Hydrogen in a lens-shaped cavity and an electric field

Hard paraboloids keep an electron to r + z < 4 and r − z < 4, with H = −½∇² − 1/r + z, in atomic units. Enclose E, the lowest level with L_z = 0, in the 3D continuum.

Bounds are rounded outwards (lower ones down, upper ones up), as are the least and greatest ratios before they are added. Gaps come from the printed numbers.

The cavity runs from z = −2 to 2, so the free atom gives E ≥ −0.5 − 2.

With ξ = r + z, η = r − z and ψ = f(ξ)g(η), r(H − ε)ψ/ψ = α(ξ) + β(η) − 1, where
  αf = −ξf″ − f′ + (0.25ξ² − ½εξ)f,
  βg = −ηg″ − g′ + (−0.25η² − ½εη)g.
For positive f and g that vanish at the wall, min α + min β ≥ 1 proves E ≥ ε, and max α + max β ≤ 1 proves E ≤ ε, since (H − ε)ψ/ψ then has one sign (Barta). Put ξ = 4t in f and η = 4t in g, with derivatives in t from now on. When a quotient's numerator and denominator are expanded in t^j(1 − t)^(n − j), it is a weighted mean of the ratios of their coefficients.

At ε = −0.7:
  αf = −0.25t f″ − 0.25f′ + (1.4t + 4t²)f, and a finite α needs f″(1) = −f′(1),
  f = (1 − t)(14 − 30t + 26t² − 8t³ − t⁴ + t⁵) = 14 − 44t + 56t² − 34t³ + 7t⁴ + 2t⁵ − t⁶,
  α = (11 − 25.4t + 45.5t² − 80.1t³ + 83.8t⁴ − 33.4t⁵ − 2.6t⁶ + 4t⁷)/(14 − 30t + 26t² − 8t³ − t⁴ + t⁵),
  with ratios 11/14 ≈ 0.7857, 51.6/68 ≈ 0.7588, 124.1/140 ≈ 0.8864, 151.4/162 ≈ 0.9346, 95.4/117 ≈ 0.8154, 42.4/54 ≈ 0.7852, 13.7/15 ≈ 0.9133, 2.8/2 ≈ 1.4000.
  βg = −0.25t g″ − 0.25g′ + (1.4t − 4t²)g, and a finite β needs g″(1) = −g′(1),
  g = (1 − t)(5 − t + 7t² − 3t³ − 3t⁴ + t⁵) = 5 − 6t + 8t² − 10t³ + 4t⁵ − t⁶,
  β = (1.5 + ½t − 5.4t² + 29.8t³ − 41.2t⁴ + 7.8t⁵ + 13.4t⁶ − 4t⁷)/(5 − t + 7t² − 3t³ − 3t⁴ + t⁵),
  with ratios 1.5/5 ≈ 0.3000, 11/34 ≈ 0.3235, 29.1/106 ≈ 0.2745, 62.8/192 ≈ 0.3271, 86.5/210 ≈ 0.4119, 48/134 ≈ 0.3582, 11.1/45 ≈ 0.2467, 2.4/6 ≈ 0.4000.
Since 0.758 + 0.246 > 1, E ≥ −0.7.

At ε = −0.4:
  αf = −0.25t f″ − 0.25f′ + (0.8t + 4t²)f,
  f = (1 − t)(13 − 28t + 27t² − 13t³ + 3t⁴) = 13 − 41t + 55t² − 40t³ + 16t⁴ − 3t⁵,
  α = (10.25 − 34.35t + 74.85t² − 109.15t³ + 97.6t⁴ − 49.6t⁵ + 12t⁶)/(13 − 28t + 27t² − 13t³ + 3t⁴),
  with ratios 10.25/13 ≈ 0.788, 27.15/50 ≈ 0.543, 56.85/82 ≈ 0.693, 51.75/75 ≈ 0.690, 29.5/41 ≈ 0.720, 7.3/13 ≈ 0.562, 1.6/2 ≈ 0.800.
  βg = −0.25t g″ − 0.25g′ + (0.8t − 4t²)g,
  g = (1 − t)(4 + t + 5t² − 2t³ − 4t⁵ + 2t⁶) = 4 − 3t + 4t² − 7t³ + 2t⁴ − 4t⁵ + 6t⁶ − 2t⁷,
  β = (0.75 − 0.05t − 2.7t² + 4.5t³ + 7.9t⁴ − 16.5t⁵ − 3.2t⁶ + 17.6t⁷ − 8t⁸)/(4 + t + 5t² − 2t³ − 4t⁵ + 2t⁶),
  with ratios 0.75/4 ≈ 0.188, 5.95/33 ≈ 0.180, 17.95/124 ≈ 0.145, 29.25/273 ≈ 0.107, 40.65/380 ≈ 0.107, 46.35/335 ≈ 0.138, 19.15/178 ≈ 0.108, 5.25/51 ≈ 0.103, 0.3/6 ≈ 0.050.
Since 0.80 + 0.19 < 1, E ≤ −0.4.

Polynomials fitted to flatten α and β do better, and are checked exactly. Numerical solutions guide the fits and each ε. The ranges are taken at ε ≈ E, and gaps are relative to the free level's binding 1/2. Degree 2 gave no enclosure.
degree | range of α | range of β | lower | upper | relative gap | seconds
3 | 0.67 | 2.4 | −3.3 | 0.5 | 7.6 | 0.1
4 | 0.29 | 0.11 | −0.93 | −0.30 | 1.3 | 0.2
6 | 0.015 | 0.020 | −0.580 | −0.537 | 0.086 | 0.1
8 | 2.3e-4 | 5.5e-4 | −0.56081 | −0.55987 | 0.0019 | 0.1
11 | 1.7e-7 | 1.7e-6 | −0.5603192 | −0.5603168 | 4.8e-6 | 0.2
15 | 1.4e-10 | 3.9e-10 | −0.56031804914 | −0.56031804849 | 1.3e-9 | 0.3
α and β approach the separation constants 0.7594 and 0.2406 (uncertified).

Varying the coefficient of z:
coefficient of z | lower | upper
−1 | −0.56032 | −0.56031
0 | −0.33745 | −0.33744
1 | −0.56032 | −0.56031
2 | −1.16160 | −1.16159
E is concave in that coefficient, so at 1 the chords give −0.61 ≤ ⟨z⟩ ≤ −0.22.